Ground-state bootstrap of an anharmonic well in a magnetic field

A spinless particle of unit mass and charge moves in ℝ², with ħ = 1, in a uniform field B = 4 across the plane. H = ½(p − A)² + V, with A = ½B(−y, x) and
  V = 0.5(x² + y²) + (x² + y²)² − 3x²y².
Bound the ground energy E₀ on both sides.

Bounds, including those on V and trial energies, are rounded outwards (lower ones down, upper ones up). Widths, growth factors and percentages come from the printed numbers, and keep two significant digits.

Expanded,
  H = 0.5p_x² + 0.5p_y² − 2xp_y + 2yp_x + x⁴ − x²y² + y⁴ + 2.5x² + 2.5y².
Means are averaged over the symmetries (x, y) → (−x, −y); y → −y with complex conjugation; (x, y) → (y, −x). The equations of motion are
  i[H, x] = p_x + 2y
  i[H, y] = p_y − 2x
  i[H, p_x] = 2p_y − 4x³ + 2xy² − 5x
  i[H, p_y] = −2p_x + 2x²y − 4y³ − 5y
and stationarity gives
  O = xp_x: ⟨p_x²⟩ + 2⟨xp_y⟩ + 2⟨yp_x⟩ − 4⟨x⁴⟩ + 2⟨x²y²⟩ − 5⟨x²⟩ = 0
  O = yp_y: ⟨p_y²⟩ − 2⟨xp_y⟩ − 2⟨yp_x⟩ + 2⟨x²y²⟩ − 4⟨y⁴⟩ − 5⟨y²⟩ = 0
No operator lowers the ground energy, so ⟨O†[H, O]⟩ ≥ 0:
  O = x − iy: −⟨xp_y⟩ + ⟨yp_x⟩ + 2⟨x²⟩ + 2⟨y²⟩ + 1 ≥ 0
  O = p_x + ip_y: −2⟨p_x²⟩ − 2⟨p_y²⟩ + 4⟨x³p_y⟩ + 2⟨x²yp_x⟩ − 2⟨xy²p_y⟩ − 4⟨y³p_x⟩ + 5⟨xp_y⟩ − 5⟨yp_x⟩ + 5⟨x²⟩ + 5⟨y²⟩ + 5 ≥ 0
  O = p_x − ip_y: 2⟨p_x²⟩ + 2⟨p_y²⟩ − 4⟨x³p_y⟩ − 2⟨x²yp_x⟩ + 2⟨xy²p_y⟩ + 4⟨y³p_x⟩ − 5⟨xp_y⟩ + 5⟨yp_x⟩ + 5⟨x²⟩ + 5⟨y²⟩ + 5 ≥ 0
  O = p_x − ix: −⟨p_x²⟩ + 2⟨xp_y⟩ − 2⟨yp_x⟩ − 4⟨x⁴⟩ + 2⟨x²y²⟩ + ⟨x²⟩ − ⟨y²⟩ + 3 ≥ 0
  O = p_y − iy: −⟨p_y²⟩ + 2⟨xp_y⟩ − 2⟨yp_x⟩ + 2⟨x²y²⟩ − 4⟨y⁴⟩ − ⟨x²⟩ + ⟨y²⟩ + 3 ≥ 0
Products of x and p are Weyl-ordered.

The lowest Landau level and V ≥ −0.001, which a sum of squares proves, give E₀ ≥ 1.999. With mixed moments, H equals 2.26 + Σ v†Gv, where the positive pivots of G's Gaussian elimination show that it is a sum of squares:
  v = (y², x², 1), G = [1, −0.5, −0.11; −0.5, 1, −0.11; −0.11, −0.11, 0.06], pivots ≈ 1.0, 0.75, 0.012
    v†Gv = x⁴ − x²y² + y⁴ − 0.22x² − 0.22y² + 0.06
  v = (p_y, ip_x, iy, x), G = [0.5, −0.429, −1.16, −1; −0.429, 0.5, 1, 1.16; −1.16, 1, 2.72, 2.33; −1, 1.16, 2.33, 2.72], pivots ≈ 0.50, 0.13, 0.029, 0.029
    v†Gv = 0.5p_x² + 0.5p_y² − 2xp_y + 2yp_x + 2.72x² + 2.72y² − 2.32
So E₀ ≥ 2.26.

By themselves, squares O†O with O above weight 2 add nothing, since their leading terms can't cancel. They count in the rows that impose both ⟨O†O⟩ ≥ 0 and ⟨O†[H, O]⟩ ≥ 0. The weights are 1 for x and y and 2 for each momentum. The table has the least and greatest ⟨H⟩ that the constraints allow, for all O up to a weight, from exactly checked semidefinite duals. The width between them is relative to E₀ − min V ≈ 2.44.

constraints | free moments | lower | upper | width | seconds
squares only | 5 | 2.28 | none | — | 0.02
both, weight 2 | 5 | 2.28 | 2.91 | 0.26 | 0.02
both, weight 3 | 10 | 2.4367 | 2.465 | 0.012 | 0.04
both, weight 4 | 16 | 2.4378529 | 2.43808 | 9.3×10⁻⁵ | 0.1
both, weight 5 | 25 | 2.43786241 | 2.43786321 | 3.3×10⁻⁷ | 0.3

A trial state with 46 oscillator states a mode gives E₀ ≤ 2.43786245. With constraints left out at weight 3, each bound's distance from the opposite end of the best interval, [2.43786241, 2.43786245], grows by the factor in brackets:

restriction | lower | upper
momenta appear in no product | 2.425 (×11) | 2.90 (×17)
no O above weight 2 mixes variables | 2.424 (×12) | 2.477 (×1.4)
⟨O†[H, O]⟩ ≥ 0 only to weight 2, stationarity kept | 2.28 (×140) | 2.91 (×17)
⟨O†O⟩ only to weight 2 | 2.28 (×140) | 2.89 (×17)

With ⟨H⟩ at most the trial state's energy, the constraints bound other means, beside uncertified values.

mean of | certified at weight 3 | an optimum with squares only
L = xp_y − yp_x | [0.0053, 0.0126] | 0 within 10⁻⁴
x² + y² | [0.3863, 0.3901] | 0.43
(x² + y²)² | [0.2932, 0.3011] | 0.18

The trial states (x + iy)ᵐ exp(−(x² + y²)/4v) have energies
  m = 0: 0.25/v + 5v + 5v² ≤ 2.447 at v = 0.19
  m = 1: 0.5/v − 2 + 10v + 15v² ≤ 3.064 at v = 0.18
At B = 0, weight 3 and a trial state put the ground energy in [1.5320, 1.5355], so the diamagnetic shift is in [0.90236, 0.90587]. Keeping the zero-field state adds B²⟨x² + y²⟩/8 ≈ 1.095, which is 21% above the shift's upper bound. In other fields, at weight 3:

B | E₀ | ⟨xp_y − yp_x⟩
2 | [1.790, 1.827] | [0.0004, 0.036]
6 | [3.274, 3.293] | [0.0007, 0.074]
8 | [4.191, 4.205] | [0.0004, 0.073]